Inner projections for two particles on a 3-sphere, with dipolar repulsion

Two spin-½ fermions on the surface of a 3-sphere in ℝ⁴ have H = −½(∇₁² + ∇₂²) + V, with V = 30/r³ along the chord r, for unit radius. E is the lowest level of symmetry ³Dᵉ, whose states are functions of r times x₁y₁ − x₂y₂.

Bounds are rounded outwards (lower ones down, upper ones up). Gaps come from the printed numbers.

Write the state as f(r) times the free state with orbital momenta 0 and 2. On f, H = 4 + K + V, and means ⟨…⟩ have the weight r⁴(4 − r²)^(3/2) on [0, 2]. Here Krᵏ = ¼k(k + 8) rᵏ − k(k + 3) rᵏ⁻², so Kr = −4/r + (9/4)r and Kr² = −10 + 5r². Its levels are 0, 5, 12, 21, … ⟨Krᵏ⟩ = 0 and ⟨r⟩ = μ = (4096/945)/π ≈ 1.379680 give ⟨r⁻¹⟩ = (9/16)μ, ⟨r²⟩ = 2, ⟨r³⟩ = (24/11)μ, ⟨r⁴⟩ = 14/3, ⟨r⁵⟩ = (768/143)μ, ⟨r⁶⟩ = 12 and ⟨r⁷⟩ = (2048/143)μ.

Schwarz's inequality gives V ≥ |g⟩⟨g|/⟨g²/V⟩ for any g. Choosing g = (K − ε)f makes this weaker repulsion solvable: it lifts as many of K's levels above ε as the quadratic form G = ⟨fg⟩ + ⟨g²/V⟩ has negative directions. Try f = 1, with Kf = 0 and 1/V = r³/30:
⟨r³f²⟩ = ⟨r³⟩ = (24/11)μ.
So G ≈ 0.10034ε² − ε, negative from 0 to 9.966. K's next level is 5, so this proves only E − 4 ≥ 5.

At ε = 8.517, two levels must be lifted:
f = 1 + 0.43119r − 0.64841r²
g ≈ −1.72476/r − 2.0329 − 2.70227r + 2.28046r² (used unrounded)
⟨fg⟩ ≈ −1.309
⟨g²/V⟩ ≈ 0.4486;
f = 1 − 3.0928r + 2.2035r²
g = 12.3712/r − 30.552 + 19.3825776r − 7.7497095r²
⟨fg⟩ ≈ −13.50437
⟨g²/V⟩ ≈ 13.50402.
G ≈ [[−0.8604, −5.19×10⁻⁵], [−5.19×10⁻⁵, −0.00035]] is negative definite, so E − 4 ≥ 8.517. Bazley's projection on 1, 2, 4, 8 and 16 of K's eigenfunctions gives 5.000, 8.463, 8.545004, 8.5450274 and 8.545028689.

Building f from the first n of 1, r, r², …, with Rayleigh–Ritz in the same, encloses E − 4. Gaps are relative to V's shift of this level, about 8.55.
n | lower | upper | gap | time
2 | 8.30 | 10.11 | 21% | 10 ms
3 | 8.51 | 8.67 | 1.9% | 10 ms
4 | 8.54501 | 8.54533 | 0.0037% | 10 ms
6 | 8.545024 | 8.545038 | 0.00016% | 20 ms
8 | 8.54502867 | 8.54502883 | 1.9×10⁻⁶% | 30 ms
12 | 8.54502868923 | 8.54502868949 | 3.0×10⁻⁹% | 50 ms
So 12.54502868923 ≤ E ≤ 12.54502868949.